Second-order bounds on the quadrupole moment Θ_xx of 1,2,4-triazine

1,2,4-Triazine, C₃H₃N₃, is the planar ring N–N–CH–N–CH–CH, numbered 1 to 6 in that order. The ring atoms lie on a circle in the yz plane, with z pointing from its centre to N1 and numbers increasing from +z towards +y, and outside bonds are radial. It has N1–N2 = 1.33, N2–C3 = 1.33, C3–N4 = 1.33, N4–C5 = 1.32, C5–C6 = 1.41, C6–N1 = 1.33 and C–H = 1.09 Å. Ĥ is the Coulomb Hamiltonian of 6 π electrons (36 more are frozen) in 6 orbitals: π₁² π₂² π₃² of Hartree–Fock (RHF) in cc-pVDZ, and the 3 virtual π combinations closest to the STO-3G space. Its rounded integrals define a finite-basis problem, not the continuum one. Energies are in Eh, with totals counted from E(RHF) = −278.658 Eh. The Fock levels are π₁ −0.606 (21% on N2), π₂ −0.453 (38% on N4), π₃ −0.399 (33% on C6), π₄ 0.153 (30% on N1), π₅ 0.187 (37% on C3) and π₆ 0.401 (20% on C5). Percentages are uncertified weights of orbitals on atoms and, below, of vectors in excitations i → a of the RHF determinant (only the largest are listed).

ψ is the lowest of 175 ¹A′ states (in Cs), and A is the quadrupole moment Θ_xx, ½Σq(3x² − r²) over all charges q, about the centre of nuclear charge (in ea₀²). Operators are projected on these states. Enclose ⟨A⟩ in ψ with a width quadratic in the error of the trial states φ: the normalized Møller–Plesset wavefunctions through a given order. A sharp floor under the second level may be used. Bounds are rounded outwards. Widths are taken from the printed bounds; other table entries, intermediate steps and diagnostics use unrounded values.

As exceptions, shares of the width and ratios quoted in the text come from the printed numbers. The bound s on the sine of φ's angle to ψ is rounded up.

The one-electron matrix of A has the rounded eigenvalues 1.243, 1.761, 1.901, 2.644, 2.673, 2.904, and the nuclei and frozen electrons add −10.311. Filling the unrounded ones from either end with 3 pairs gives A₋ = −0.51 ≤ A ≤ A₊ = 6.14. The second ¹A′ level (47% π₃ → π₄), rounded down, is β = 0.156. A verified Cholesky factorization of Ĥ − β plus a rank-one term proves that only ψ lies below it (this step needs the whole matrix, and is not timed below). Let E and a be the means in φ, r = (Ĥ − E)φ, σ = ‖r‖ and f = (A − a)φ. By Temple and Eckart, the sine of φ's angle to ψ is at most s = σ/√(σ² + (β − E)²).

For x ⊥ φ, subtracting [Ĥ, |x⟩⟨φ| − |φ⟩⟨x|] from A leaves ⟨A⟩ unchanged since ψ is an eigenstate (the hypervirial theorem). In φ, the mean becomes a′ = a − 2⟨r, x⟩ and the spread ρ = ‖f − Kx‖, where K is Ĥ − E projected off φ. Splitting ψ along and across φ then puts ⟨A⟩ between a′ ∓ 2sρ + s²(A∓ − a′ ∓ 2σ‖x‖), and solving Kx ≈ f removes the term linear in s.

Order 6 has E = −0.0817 and σ = 0.007051, so s = 0.007051/√(0.007051² + 0.2377²) ≈ 0.0297. It has a = −0.15273, ‖f‖ = 0.7125 and ⟨r, f⟩ = −0.00226. On f, K has mean 0.75380 and root mean square 0.79527, so the best multiple is x = (0.75380/0.79527²) f = 1.19 f, with ρ = 0.7125×√(1 − (0.75380/0.79527)²) ≈ 0.227. With x minimizing ρ among m vectors f, Kf, …:
m | ms | ρ | ‖x‖ | a′ | 2sρ | lower | upper
0 | – | 0.713 | 0 | −0.15273 | 0.0422 | −0.196 | −0.104
1 | 0.7 | 0.227 | 0.849 | −0.14733 | 0.0135 | −0.162 | −0.128
2 | 3 | 0.0735 | 1.05 | −0.14609 | 0.00436 | −0.151 | −0.136
4 | 6 | 0.0299 | 1.09 | −0.14617 | 0.00178 | −0.1483 | −0.1388
8 | 9 | 0.00253 | 1.12 | −0.14626 | 0.000150 | −0.1468 | −0.1405
16 | 13 | 5.99×10⁻⁶ | 1.12 | −0.14626 | 3.55×10⁻⁷ | −0.1466 | −0.1407

At m = 8 the bounds are −0.14626 − 0.000150 − 0.000879×(0.364 + 0.016) and −0.14626 + 0.000150 + 0.000879×(6.286 + 0.016). The two terms in ρ are then 4.8% of the width, against 92% at m = 0. The last x is 17% π₃ → π₄, 13% π₂ π₃ → π₄ π₅ and 9.1% π₃² → π₅², and its largest contributions to a′ − a are 0.00091 (π₂ π₃ → π₄ π₅), 0.00065 (π₁ π₂² π₃ → π₄² π₅ π₆) and 0.00064 (π₁ π₂ π₃² → π₄ π₅² π₆).

Diagonalization gives −0.14609, from which these errors are counted. Each row uses the first m within 15% of its best width, and the last column divides its width by 0.203, the distance from RHF's −0.349 to the uncertified true −0.146 (A₋ or A₊ marks a bound no better than that):
φ | dimension | σ | s | error of a | of the last a′ | width at m = 0 | m used | lower | upper | relative width
RHF | 1 | 0.253 | 0.851 | −0.20 | −0.22 | 5.6 | 0 | A₋ | 5.1 | 28
order 1 | 55 | 0.114 | 0.464 | −0.14 | −0.059 | 2.1 | 2 | −0.5 | 1.4 | 9.4
order 2 | 165 | 0.0657 | 0.273 | −0.084 | −0.020 | 1.1 | 4 | −0.22 | 0.34 | 2.8
order 3 | 175 | 0.0390 | 0.164 | −0.049 | −0.0066 | 0.61 | 4 | −0.18 | 0.03 | 1.0
order 4 | 175 | 0.0227 | 0.0953 | −0.027 | −0.0021 | 0.33 | 8 | −0.153 | −0.090 | 0.31
order 6 | 175 | 0.00705 | 0.0297 | −0.0066 | −0.00017 | 0.092 | 8 | −0.1468 | −0.1405 | 0.031
order 8 | 175 | 0.00187 | 0.00787 | −0.00088 | −8.4×10⁻⁶ | 0.024 | 16 | −0.14613 | −0.14571 | 0.0021

For RHF the commutator gains less than 15%. From order 1 to order 8, s falls 59-fold, the plain width 88-fold and the corrected one 4500-fold. The RHF value, −0.349341, is first excluded by order 2, and order 8 proves that correlation in this space raises ⟨A⟩ by 0.20321 to 0.20364 ea₀². ⟨A⟩ is negative, as order 4 is the first to prove. Of the uncertified shift, 0.203, changes of occupation (chiefly π₁ −0.043, π₂ −0.095, π₃ −0.089, π₄ +0.102 and π₅ +0.086) supply 0.216. The other −0.013 is off-diagonal, A_pq times the density matrix, with its largest terms from π₁–π₅ (2×0.163×(−0.0123) ≈ −0.0040), π₁–π₂ (2×0.134×(−0.00684) ≈ −0.0018) and π₂–π₄ (2×0.0362×(−0.0219) ≈ −0.0016).